Is there a bond in the 4fσ state of NH⁷⁺?

An electron in ℝ³ has H = −½Δ − 7/r_A − 1/r_B in atomic units, with A and B fixed R apart. In ξ = (r_A+r_B)/R and η = (r_B−r_A)/R, the level that becomes 4f in the united atom, 4fσ, has axial angular momentum m = 0, no node in ξ and 3 nodes in η. With its energy E(R), does W = E + 7/R have a well, or dip under its limit at infinite R?

Bounds are rounded outwards (lower ones down, upper ones up), with distances after "good to" rounded up. The percentage and the limit on t come from the printed numbers, and are rounded down.

1sσ, 2pσ, 3dσ and 4fσ never cross, so at large R they end at −49/2 (n = 1 on A), −49/8 (n = 2 on A), −49/18 (n = 3 on A) and −49/32 (n = 4 on A), 4fσ with parabolic numbers n₁ = 0, n₂ = 3. There W ≈ −49/32 + 6/R − 18/(7R²) − 312/(49R³) (uncertified), which repels at long range through the charges 1 and 6 of the fragments.

With E = −2p²/R², 2r_Ar_B(H−E) is the sum of X = −∂(ξ²−1)∂ + p²(ξ²−1) − 8Rξ on ξ > 1 and Y = −∂(1−η²)∂ + p²(1−η²) − 6Rη on |η| < 1. X's lowest eigenvalue α and Y's fourth β grow with p and cancel at the level, so 4fσ lies above a trial energy exactly when α + β > 0 there. On Laguerre and Legendre series, X and Y are diagonal plus a sum of squares. Dropping the squares beyond a cut gives exact floors under α and β, and zeroing the coefficients beyond it gives ceilings. At R = 2.7, cuts at N Laguerre and L Legendre terms give:
N | L | W ≥ | W ≤ | above −49/32?
2 | 5 | −1.19 | 0.48 | yes
2 | 7 | 0.02 | 0.20 | yes
3 | 9 | 0.16 | 0.17 | yes

By the virial theorem the product RE falls as R grows, with slope −⟨−½Δ⟩. So a floor under E at R keeps W ≥ −49/32 inwards as far as (RE + 7)/(−49/32). From R = 50:
E(50) ≥ −1.56, so RW ≥ 50×(−1.56) + 7 = −71, good to 46.4.
E(46.4) ≥ −1.56, so RW ≥ 46.4×(−1.56) + 7 = −65.384, good to 42.7.
E(42.7) ≥ −1.56, so RW ≥ 42.7×(−1.56) + 7 = −59.612, good to 39.
E(39) ≥ −1.56, so RW ≥ 39×(−1.56) + 7 = −53.84, good to 35.2.
E(35.2) ≥ −1.57, so RW ≥ 35.2×(−1.57) + 7 = −48.264, good to 31.6.
E(31.6) ≥ −1.57, so RW ≥ 31.6×(−1.57) + 7 = −42.612, good to 27.9.
E(27.9) ≥ −1.58, so RW ≥ 27.9×(−1.58) + 7 = −37.082, good to 24.3.
E(24.3) ≥ −1.58, so RW ≥ 24.3×(−1.58) + 7 = −31.394, good to 20.6.
E(20.6) ≥ −1.59, so RW ≥ 20.6×(−1.59) + 7 = −25.754, good to 16.9.
E(16.9) ≥ −1.61, so RW ≥ 16.9×(−1.61) + 7 = −20.209, good to 13.2.
E(13.2) ≥ −1.63, so RW ≥ 13.2×(−1.63) + 7 = −14.516, good to 9.5.
E(9.5) ≥ −1.68, so RW ≥ 9.5×(−1.68) + 7 = −8.96, good to 5.9.
E(5.9) ≥ −1.87, so RW ≥ 5.9×(−1.87) + 7 = −4.033, good to 2.7.
E(2.7) ≥ −2.43, so RW ≥ 2.7×(−2.43) + 7 = 0.439, which isn't negative.
These 14 steps (0.1 s) prove W ≥ −49/32 for all R ≤ 50. They exclude neither a well above −49/32 nor one beyond 50. The 6/R alone would allow steps of 6/(49/32) ≈ 3.92; the first is 3.6, and the shortest but the last 3.2.

At R = 2.7, E ≤ −2.422 lies at least 0.89 under −49/32, which is at least 34.3% of the repulsion 7/2.7. Multiplying both charges by t and dividing R by t multiplies E by t² and the repulsion by t³, so 4fσ would dip under its limit for t < 0.343.